Moment hierarchy for the spin-1/2 anisotropic XY model on a six-coordinated tetragonal net, J = (−1, 0.4, 1), η = −0.5

Spins 1/2 with Pauli matrices X, Y, Z sit on an infinite six-coordinated tetragonal net. Its 3D cell has eight sites (A1 to A8), and A7(1,0,1) is A7 shifted by (1,0,1) cells. Each cell's 24 bonds form three symmetry classes:
class 1, J₁ = −1: A1–A3, A1–A7(1,0,1), A2–A4, A2–A6, A3–A5, A4–A8(0,0,2), A5–A7(1,0,−1), A6–A8 (making chains)
class 2, J₂ = 0.4: A1–A2, A1–A2(1,0,0), A3–A4(0,0,−1), A3–A4(0,−1,−1), A5–A8(0,−1,0), A5–A8(1,−1,0), A6–A7, A6–A7(0,1,0) (making chains)
class 3, J₃ = 1: A1–A1(0,0,1), A2–A2(0,0,1), A3–A3(0,0,1), A4–A4(0,0,1), A5–A5(0,0,1), A6–A6(0,0,1), A7–A7(0,0,1), A8–A8(0,0,1) (making chains)
H = Σ J (XᵢXⱼ + η YᵢYⱼ) counts each bond once, with η = −0.5. Bound the ground-state energy per site, e.

Bounds and proved ranges are rounded outwards (lower ends down, upper ends up). Gaps and percentages come from the printed numbers.

Let x₁, x₂, x₃ be the means of ⟨XX⟩ over each class and y₁, y₂, y₃ those of ⟨YY⟩ over each class. Then e = −x₁ + 0.4 x₂ + x₃ + 0.5 y₁ − 0.2 y₂ − 0.5 y₃. Squares give a first bound. Products are symmetrized, so that anticommuting strings cancel, and a string outside H is bounded by ±1.
Call A1 site 0 and A3, A7(1,0,1), A2, A2(1,0,0), A1(0,0,1), A1(0,0,−1) sites 1 to 6, with T₁ = X₀X₁+X₀X₂, T₂ = X₀X₃+X₀X₄, T₃ = X₀X₅+X₀X₆, T₄ = Y₀Y₁+Y₀Y₂, T₅ = Y₀Y₃+Y₀Y₄ and T₆ = Y₀Y₅+Y₀Y₆. For V = 5.3 − T₁ + 0.4 T₂ + T₃ + 0.5 T₄ − 0.2 T₅ − 0.5 T₆,
  0 ≤ V² = 28.09 − 10.6 T₁ + 4.24 T₂ + 10.6 T₃ + 5.3 T₄ − 2.12 T₅ − 5.3 T₆ + T₁² − 0.8 T₁T₂ − 2T₁T₃ − T₁T₄ + 0.4 T₁T₅ + T₁T₆ + 0.16 T₂² + 0.8 T₂T₃ + 0.4 T₂T₄ − 0.16 T₂T₅ − 0.4 T₂T₆ + T₃² + T₃T₄ − 0.4 T₃T₅ − T₃T₆ + 0.25 T₄² − 0.2 T₄T₅ − 0.5 T₄T₆ + 0.04 T₅² + 0.2 T₅T₆ + 0.25 T₆².
On average T₁ = 2x₁, T₂ = 2x₂, T₃ = 2x₃, T₄ = 2y₁, T₅ = 2y₂, T₆ = 2y₃, T₁² ≤ 4, T₁T₂ ≥ −4, T₁T₃ ≥ −4, T₁T₄ ≥ −2, T₁T₅ = 0, T₁T₆ = 0, T₂² ≤ 4, T₂T₃ ≤ 4, T₂T₄ = 0, T₂T₅ ≥ −2, T₂T₆ = 0, T₃² ≤ 4, T₃T₄ = 0, T₃T₅ = 0, T₃T₆ ≥ −2, T₄² ≤ 4, T₄T₅ ≥ −4, T₄T₆ ≥ −4, T₅² ≤ 4, T₅T₆ ≤ 4 and T₆² ≤ 4, so −21.2 x₁ + 8.48 x₂ + 21.2 x₃ + 10.6 y₁ − 4.24 y₂ − 10.6 y₃ ≥ −61.21.
Multiplying by 0.04717 gives e ≥ −2.88728 + R, with the remainder R = 0.000004 x₁ − 0.000002 x₂ − 0.000004 x₃ − 0.000002 y₁ + 0.0000008 y₂ + 0.000002 y₃ (rounded away from zero). Since x₁ ≥ −1, x₂ ≤ 1, x₃ ≤ 1, y₁ ≤ 1, y₂ ≥ −1 and y₃ ≥ −1, R ≥ −0.00002. So e ≥ −2.8873.

Any state bounds e from above. These repeat a unit along the given cell vectors, perhaps with commuting or disjoint gates on top, so that interval arithmetic can evaluate them on the infinite lattice.
optimized unit | repeated by | e ≤
16 unentangled spins | (1,0,0) (0,1,0) (0,0,2) | −2 + 10⁻⁶
16 spins with 48 commuting gates exp(−iθSᶻSᶻ), one a bond, in local axes | (1,0,0) (0,1,0) (0,0,2) | −2.0449
one 16-site cluster | (1,0,0) (0,1,1) (0,0,2) | −2.0280
one 16-site cluster joined by four 4-site gates | (1,0,0) (0,1,1) (0,0,2) | −2.0428

The matrix ⟨P†Q⟩ over any list of operators is positive semidefinite in every state. A ground state averaged over symmetries keeps its energy, so entries can be equated under translations and 16 point operations, and many vanish or coincide by spin symmetries and time reversal. Optimizing over the remaining entries, or moments, is a semidefinite program, whose dual certificate is verified in interval arithmetic. The list is centred on A1, with 1 included, and reach is the sum of an operator's sites' distances from the centre, in bonds. For example, with A1, A3, A2, A1(0,0,1) as sites 0 to 3, the matrix's real part includes
P \ Q | X₀ | X₁ | X₂ | iZ₀Y₂ | iZ₀Y₃
X₀ | 1 | x₁ | x₂ | y₂ | y₃
X₁ | x₁ | 1 | ⟨X₁X₂⟩ | 0 | 0
X₂ | x₂ | ⟨X₁X₂⟩ | 1 | −⟨Z₀Z₂⟩ | 0
iZ₀Y₂ | y₂ | 0 | −⟨Z₀Z₂⟩ | 1 | ⟨Y₂Y₃⟩
iZ₀Y₃ | y₃ | 0 | 0 | ⟨Y₂Y₃⟩ | 1

rung | operators added (how many) | moments | e ≥ | relative gap to −2.0449 | seconds
1 | X, Y, Z to reach 1 (21); H's own bond strings to reach 1 (12) | 36 | −2.6833 | 31% | <0.1
2 | X, Y, Z to reach 2 (87); H's own bond strings to reach 4 (84) | 939 | −2.3650 | 16% | 0.5
3 | other Pauli strings on bonds to reach 1 (42) | 1101 | −2.1421 | 4.8% | 0.6
4 | X, Y, Z to reach 4 (615) | 2463 | −2.1293 | 4.1% | 9

Starting from rung 3's −2.1421, each group of operators is either dropped or extended by one shell:
operators | e ≥ if dropped | next reach (how many) | moments | e ≥ if extended
X, Y, Z | −2.4785 | 3 (264) | 1572 | −2.1317
H's own bond strings | −2.1421 | not run | – | –
other Pauli strings on bonds | −2.3650 | not run | – | –
Dropping X, Y, Z costs most, 0.3364 or 346% of that rung's gap.

Rung 4 raises the −2.8873 worked out above to −2.1293, with a separate certificate that isn't printed. So −2.1293 ≤ e ≤ −2.0449, which is 0.0449 to 0.1293 below the unentangled state's −2. Minimizing and maximizing a mean under rung 3 and e ≤ −2.0449 bounds it too.
symmetry-averaged mean | rung 4, uncertified | best trial state | proved range
x₁ | 0.904 | 0.976 | 0.627 to 0.998
x₂ | −0.357 | −0.008 | −0.711 to 0.050
x₃ | −0.972 | −0.977 | not run
y₁ | −0.103 | −0.081 | not run
y₂ | 0.035 | 0.024 | not run
y₃ | 0.105 | 0.086 | −0.093 to 0.412
XX on A1–A3(0,0,1) (2 steps) | −0.894 | not run | −0.997 to −0.538
XX on A1–A5 (2 steps) | 0.831 | not run | ≥ 0.296
XX on A1–A5(0,0,1) (3 steps) | −0.831 | not run | ≤ −0.248
XX on A1–A3(0,0,2) (3 steps) | 0.892 | not run | not run
XX on A1–A5(0,1,1) (4 steps) | −0.010 | not run | not run

At other values of η, rung 3 and a state with commuting gates, its repeating unit and angles chosen afresh for each row, give these bounds, beside some of the rung's uncertified means:
η | e ≥ | e ≤ | relative gap | y₁ | y₂ | y₃ | XX on A1–A3(0,0,1)
−1.1 | −2.8417 | −2.7642 | 2.8% | −0.88 | 0.85 | 0.88 | −0.16
−0.9 | −2.4571 | −2.3098 | 6.4% | −0.70 | 0.64 | 0.69 | −0.36
−0.7 | −2.2317 | −2.0860 | 7.0% | −0.29 | 0.20 | 0.29 | −0.76
−0.3 | −2.0985 | −2.0163 | 4.1% | −0.07 | 0.03 | 0.07 | −0.91
−0.1 | −2.0794 | −2.0017 | 3.9% | −0.02 | 0.01 | 0.02 | −0.93
0.3 | −2.0983 | −2.0162 | 4.1% | 0.07 | −0.02 | −0.07 | −0.91